Boundary terms in a cluster bound for the ionic Hubbard model on a two-dimensional net with triangles, pentagons and two sites per cell at n = 1

Spin-½ electrons move on an infinite two-dimensional lattice with sites A and B in each cell. Each cell's bonds, with the far end's cell offset in brackets, are of three types:
  α: A–B, B–A(1,0)
  β: A–A(1,0)
  γ: A–B(0,1)
Coordination numbers are 5 for A, and 3 for B.

  H = −Σ_bonds t T_ij + Σ_sites [U d_i + ε n_i],

with T_ij = Σ_σ (c†_iσ c_jσ + h.c.), n_i = n_i↑ + n_i↓ and d_i = n_i↑ n_i↓. Here t = 1 and U = 16; ε = 3 on A; ε = −3 on B. There is n = 1 electron per site, and e is the ground-state energy per site.

Take the cluster A00 B00 A10 B10 B11 A20, with sites numbered 1 to 6 in that order. Sites are named by position, so B10 is site B of cell (1,0). Which equalities between the means of equivalent operators raise its lower bound on e most, once the weights of H's own terms are optimized?

Bounds are rounded outwards (lower ones down, upper ones up). Gaps and percentages come from the printed numbers.

Averaging a ground state over the lattice's symmetries keeps its energy and gives equivalent terms equal means. So if a cluster operator h has the same total coefficient, for each type of term, as one cell of H − μ Σ n_i, then 2e − 2μ = ⟨h⟩, which is at least the lowest level λ of h over all sectors of particle number and Sᶻ. Each bound has its own best μ, and a cluster's means refer to a mixture of the lowest states of h with the right density. The cluster has the bonds α 12 23 34 46, β 13 36, γ 35. Equal weights give
  h = −0.5(T_12 + T_13 + T_23 + T_34 + T_36 + T_46) − T_35 + (16/3)(d_1 + d_2 + d_3 + d_4 + d_5 + d_6) + (n_1 + n_3 + n_6) − (n_2 + n_4 + n_5) − μ[(1/3)(n_1 + n_2 + n_3 + n_4 + n_5 + n_6)],
and e ≥ −0.6777 at μ ≈ 8.02. The largest sector has 400 states. Some of the means that should agree are (uncertified)
  d_1 0.010, d_3 0.043;
  n_1 0.960, n_3 0.924;
  d_2 0.041, d_5 0.125;
  n_2 1.028, n_5 1.099;
  T_12 0.792, T_23 0.196.
The optimized weights, at μ = 10.26, round to
  h = −0.36(T_12 + T_46)/2 − 1.64(T_23 + T_34)/2 − (T_13 + T_36)/2 − T_35 + 0.83(d_1 + d_6)/2 + 15.17 d_3 + 9.47(d_2 + d_4)/2 + 6.53 d_5 − 0.64(n_1 + n_6)/2 − 6.62 n_3 − 7.8(n_2 + n_4)/2 − 5.46 n_5.
With 0, 1, 2, … electrons the lowest levels are about 0.00, −7.55, −13.05, −17.03, −20.65, −21.05, −21.317, −21.285, −21.15, −20.41, −19.63, −17.94, −9.04. The proved minimum gives e ≥ [−21.3169 + 10.26 × 2]/2 ≥ −0.3985. A separate certificate, not shown, has less rounded coefficients, and its own minimum over all particle numbers gives −0.3984.

Upper bounds come from trial states. Uncorrelated sites, filled at random so as to minimize just the on-site terms, have energy 0. A Hartree–Fock state (local spins up to 0.49, a net spin of 0.08 per site) gives e ≤ −0.2168. Separate strips holding 7/8 of the bonds, in matrix-product states of bond dimension 120, give e ≤ −0.2383. A gap is the distance from a lower bound to −0.2383, relative to the energy 0.2383 gained over the uncorrelated sites.

If operators F and G are equivalent in the lattice, a multiple of F − G may be added to h, and the best one forces ⟨F⟩ = ⟨G⟩. Below, operators are averaged over the permutations generated by (1 6)(2 4). We write S_i for the spin at i, X_ij = Σ_σ (c†_iσ c_jσ + h.c.) n_i,−σ, Y_ij = Σ_σ (c†_iσ c_jσ + h.c.)(n_i,−σ − n_j,−σ)², S_ij = ½ c†_i σ c_j + h.c. (σ being the Pauli matrices) and R_kij = c†_k↑ c†_k↓ (c_i↓ c_j↑ + c_j↓ c_i↑) + h.c. For the five types of operator whose means disagree most, among simple ones on up to three orbitals, imposing just the most violated relation gives
  X_21 − X_23, with mean 0.059: e ≥ −0.3929;
  X_32 − X_12, with mean 0.050: e ≥ −0.3943;
  S_1·S_23 − S_3·S_12, with mean 0.027: e ≥ −0.3971;
  S_1·S_2 − S_2·S_3, with mean 0.025: e ≥ −0.3983;
  n_3 S_1·S_2 − n_1 S_2·S_3, with mean 0.022: e ≥ −0.3983.
Each step below makes such trials and keeps the best, reoptimizing all coefficients. An arrow is a translation, and ~ another symmetry.
step | F | G | their sites | ⟨F⟩, ⟨G⟩ before | both after | lower bound | its rise as a share of the starting gap
1 | X_21 | X_23 | B00 A00 ~ B00 A10 | 0.297, 0.238 | 0.253 | −0.3929 | 3.4%
2 | S_1·S_23 | S_3·S_12 | A00 B00 A10 ~ A10 A00 B00 | −0.009, −0.052 | −0.019 | −0.3891 | 2.4%
3 | S_1·S_2 | S_2·S_3 | A00 B00 ~ B00 A10 | −0.191, −0.259 | −0.251 | −0.3883 | 0.5%
4 | n_3 T_12 | n_1 T_23 | A10 A00 B00 ~ A00 B00 A10 | 0.360, 0.351 | 0.356 | −0.3875 | 0.5%
5 | X_31 | X_13 | A10 A00 ~ A00 A10 | 0.114, 0.100 | 0.106 | −0.3868 | 0.4%
6 | R_123 | R_312 | A00 B00 A10 ~ A10 A00 B00 | 0.019, 0.011 | 0.014 | −0.3860 | 0.5%
7 | Y_12 | Y_23 | A00 B00 ~ B00 A10 | 0.350, 0.342 | 0.343 | −0.3856 | 0.2%
8 | X_12 | X_32 | A00 B00 ~ A10 B00 | 0.154, 0.147 | 0.149 | −0.3851 | 0.3%

At step 6 the largest mismatch, 0.008 between Y_12 and Y_23, would have gained 0.0004, against 0.0008 for the one kept.

Optimizing the weights of H's terms imposes 5 relations and gives −0.3984. Whole families, with P_ij = c†_i↑ c†_i↓ c_j↓ c_j↑ + h.c., add to that:
family | more relations | lower bound | share of that gap closed
+ n_i d_j | 3 | −0.3899 | 5.3%
+ X_ij | 3 | −0.3926 | 3.6%
+ n_i n_j | 1 | −0.3932 | 3.2%
+ Y_ij | 1 | −0.3962 | 1.4%
+ S_k·S_ij | 1 | −0.3971 | 0.8%
+ P_ij | 1 | −0.3977 | 0.4%
+ n_k T_ij | 1 | −0.3980 | 0.2%
+ d_i d_j | 1 | −0.3982 | 0.1%
+ R_kij | 1 | −0.3982 | 0.1%
+ S_i·S_j | 1 | −0.3983 | 0.1%
+ n_k S_i·S_j | 1 | −0.3983 | 0.1%
+ the families on up to two orbitals together | 11 | −0.3874 | 6.9%
+ the families on up to three orbitals together | 17 | −0.3840 | 9.0%
The first eight families' largest mismatches at the optimized weights are n_3 d_2 0.028 against n_1 d_2 0.017; X_21 0.297 against X_23 0.238; n_2 n_3 0.983 against n_1 n_2 0.974; Y_12 0.353 against Y_23 0.335; S_1·S_23 −0.012 against S_3·S_12 −0.039; P_23 0.014 against P_12 0.011; n_3 T_12 0.354 against n_1 T_23 0.347; d_2 d_3 0.0004 against d_1 d_2 0.0002.
The families d_k T_ij and d_k S_i·S_j, with two relations in all, gain next to nothing alone and have no row. The last row took 1 s from a warm start, and the eight chosen relations reach 92% of its gain over their starting point.

The gap 0.1457 of the best bound splits among the terms of H by the difference of their uncertified means:
term | coefficient per site | mean in the bound | in the best trial state | part of the gap
d_i on A | 8 | 0.0236 | 0.0110 | −0.1008
n_i on A | 1.5 | 0.9725 | 0.9808 | 0.0125
d_i on B | 8 | 0.0373 | 0.0251 | −0.0976
n_i on B | −1.5 | 1.0275 | 1.0192 | 0.0125
T_ij on α bonds | −1 | 0.3865 | 0.2885 | 0.0980
T_ij on β bonds | −0.5 | 0.2264 | 0.1678 | 0.0293
T_ij on γ bonds | −0.5 | 0.5775 | 0.1942 | 0.1917
These approximate parts add up to 0.1456.

Result: −0.3840 ≤ e ≤ −0.2383, a gap of 61%. The lower bound comes from adding the families on up to three orbitals together, by a separate certificate that is not shown. The best mean-field energy found, −0.2168, is too high by 0.0215 to 0.1672.